Band minimum with anisotropic spin–orbit coupling, in a rectangular lattice with plane group p2mg

A spin-½ particle in the infinite plane has H = p² + 0.3 p₁σy − 0.15 p₂σx + V, where p₁ and p₂ are the components of −i∇ along ∇x and across it (on the side of ∇y), and

V = C₁ − 0.8 C₂
C₁ = sin x sin y
C₂ = sin x sin 2y

The coordinates are the phases bᵢ·r of the cell's reciprocal basis, so ∇² = ∂x² + 0.5∂y², with energies in units of ħ²b₁²/2m. Reciprocal vectors G = (h, j) have integer entries, and |G|² = h² + 0.5j². Bound its least energy E₁ over all Bloch vectors.

Bounds are rounded outwards (lower ones down, upper ones up), and squared distances are rounded up. Percentages come from the printed numbers.

Term by term V ≥ −(1×1 + 0.8×1) = −1.8, and subdividing the cell proves V ≥ v = −1.58. First bound E₀, the least energy of p² + V, whose eigenfunction is positive and so fully symmetric.

function | t = p² | mean square
f₁ = 1 | 0 | 1
f₂ = cos y | 0.5 | 1/2
f₃ = sin x sin y | 1.5 | 1/4
f₄ = cos 2y | 2 | 1/2
f₅ = sin x sin 2y | 3 | 1/4
f₆ = cos 2x | 4 | 1/2
f₇ = cos 2x cos y | 4.5 | 1/4
f₈ = cos 3y | 4.5 | 1/2
f₉ = cos 2x cos 2y | 6 | 1/4
f₁₀ = cos 2x cos 3y | 8.5 | 1/4

C₁f₁ = f₃
C₂f₁ = f₅
Vf₁ = f₃ − 0.8 f₅
C₁f₃ = (1/4) f₁ − (1/4) f₄ − (1/4) f₆ + (1/4) f₉
C₂f₃ = (1/4) f₂ − (1/4) f₇ − (1/4) f₈ + (1/4) f₁₀
Vf₃ = 0.25 f₁ − 0.2 f₂ − 0.25 f₄ − 0.25 f₆ + 0.2 f₇ + 0.2 f₈ + 0.25 f₉ − 0.2 f₁₀

Orthogonal to f₁ and f₃, p² + V ≥ t + v ≥ 0.5 − 1.58 = −1.08. So E = −1.117 is a lower bound if the Schur complement of p² + V − E on f₁ and f₃ is nonnegative. Each other function lowers that by at most the product of its couplings over t + v − E, which leaves [[a, b], [b, c]], with
a = 1.117 − 0.16/2.537 ≥ 1.0539
c = 0.65425 − 0.02/0.037 − 0.03125/1.537 − 0.03125/3.537 − 0.03/4.037 − 0.015625/5.537 − 0.01/8.037 ≥ 0.073
b = 0.25
As a > 0 and ac ≥ b², E₀ ≥ −1.117. From above, f₁ + u f₃ has energy (0.5 u + 0.375 u²)/(1 + 0.25 u²), and u = −0.61 gives E₀ ≤ −0.151. More functions give −0.23951 ≤ E₀ ≤ −0.23950.

Without V the least energy is min [p² − 0.3 |p|] = −0.0225, so E₁ ≥ −1.6025. Multiplying the minimizing spinor plane wave by that eigenfunction gives E₁ ≤ E₀ − 0.0225 ≤ −0.2620. Completing squares, H = (p₁ + 0.15σy)² + (p₂ − 0.075σx)² − 0.028125 + V. A gauge field, even a matrix one, can't bring the kinetic energy below that of the spinor's modulus, so this diamagnetic inequality gives E₁ ≥ E₀ − 0.028125 ≥ −0.2677. Or give a share s of p² to the spin terms and the rest to V, and add the two parts' least energies. These rows include the best of s = 0.1, 0.2, …, 0.9:

s | spin part ≥ | lattice part ≥ | E₁ ≥
0.2 | −0.1125 | −0.3026 | −0.4151
0.4 | −0.0563 | −0.3994 | −0.4557

V's symmetries, with the spin turned to match, and time reversal leave 1/4 of the zone, a quadrilateral with corners Γ = (0, 0), Y = (0, 1/2), X = (1/2, 0) and S = (1/2, 1/2). Keep 130 spinor waves, and use H ≥ p² − 0.3 |p| − 1.58 on the rest, with |p| ≥ |G| − max |k|, in a Schur complement at energy 0.4, to get a lower matrix. Cut the domain into cells, and let μ be the lower matrix's least eigenvalue at k, which is at most the lowest band there. For any point c, μ − |k − c|² is concave in k, so its least value at the corners bounds the whole cell. With rounded entries, eight triangles give E₁ ≥ −0.2701:

corners | μ there | c | squared distance to c | least difference
Γ, (0, 1/4), (1/4, 1/4) | −0.2485, −0.2458, −0.2407 | (0.11, 0.11) | 0.0182, 0.0219, 0.0294 | −0.2701
Γ, (1/8, 0), (1/8, 1/8) | −0.2485, −0.2635, −0.2599 | (0.12, 0.03) | 0.0149, 0.0005, 0.0046 | −0.2645
(0, 1/4), Y, (1/4, 1/4) | −0.2458, −0.2122, −0.2407 | (0.11, 0.25) | 0.0121, 0.0434, 0.0196 | −0.2603
(1/8, 0), (1/4, 0), (1/8, 1/8) | −0.2635, −0.2571, −0.2599 | (0.16, 0.03) | 0.0017, 0.0086, 0.0058 | −0.2657
(1/8, 1/8), (1/4, 0), (1/4, 1/4) | −0.2599, −0.2571, −0.2407 | (0.18, 0.07) | 0.0046, 0.0074, 0.0211 | −0.2645
(1/4, 0), X, (1/4, 1/4) | −0.2571, −0.1852, −0.2407 | (0.25, 0.06) | 0.0018, 0.0643, 0.0181 | −0.2589
(1/4, 1/4), Y, S | −0.2407, −0.2122, −0.1528 | (0.19, 0.39) | 0.0134, 0.0422, 0.1022 | −0.2550
(1/4, 1/4), X, S | −0.2407, −0.1852, −0.1528 | (0.3, 0.2) | 0.0038, 0.0600, 0.0850 | −0.2452

Ritz's value at about (0.148, 0), found by the bisection below, gives E₁ ≤ −0.263851. The slack is the distance to the best upper bound, as a share of E₀ − E₁ ≈ 0.0244. Now bisect the worst cell repeatedly, each half keeping its parent's bound if that is better. Here the corner values and distances aren't rounded.

method | E₁ ≥ | slack | time
diamagnetic | −0.2677 | 16% | –
sharing, s = 0.2 | −0.4151 | 620% | –
two triangles | −0.3005 | 150% | 33 ms
eight triangles | −0.2682 | 18% | 0.2 s
30 triangles | −0.263863 | 0.049% | 0.6 s

So −0.263863 ≤ E₁ ≤ −0.263851. At Γ the band is at least −0.2485, so the minimum isn't there. The spin terms gain between 1.08 and 1.09 times what they do without V. At other couplings:

spin–orbit terms times | E₀ − E₁ | without V | a near-best k
0.5 | [0.0060, 0.0061] | 0.0056 | (0.07, 0)
1 | [0.0243, 0.0244] | 0.0225 | (0.15, 0)
1.5 | [0.0547, 0.0548] | 0.0506 | (0.23, 0)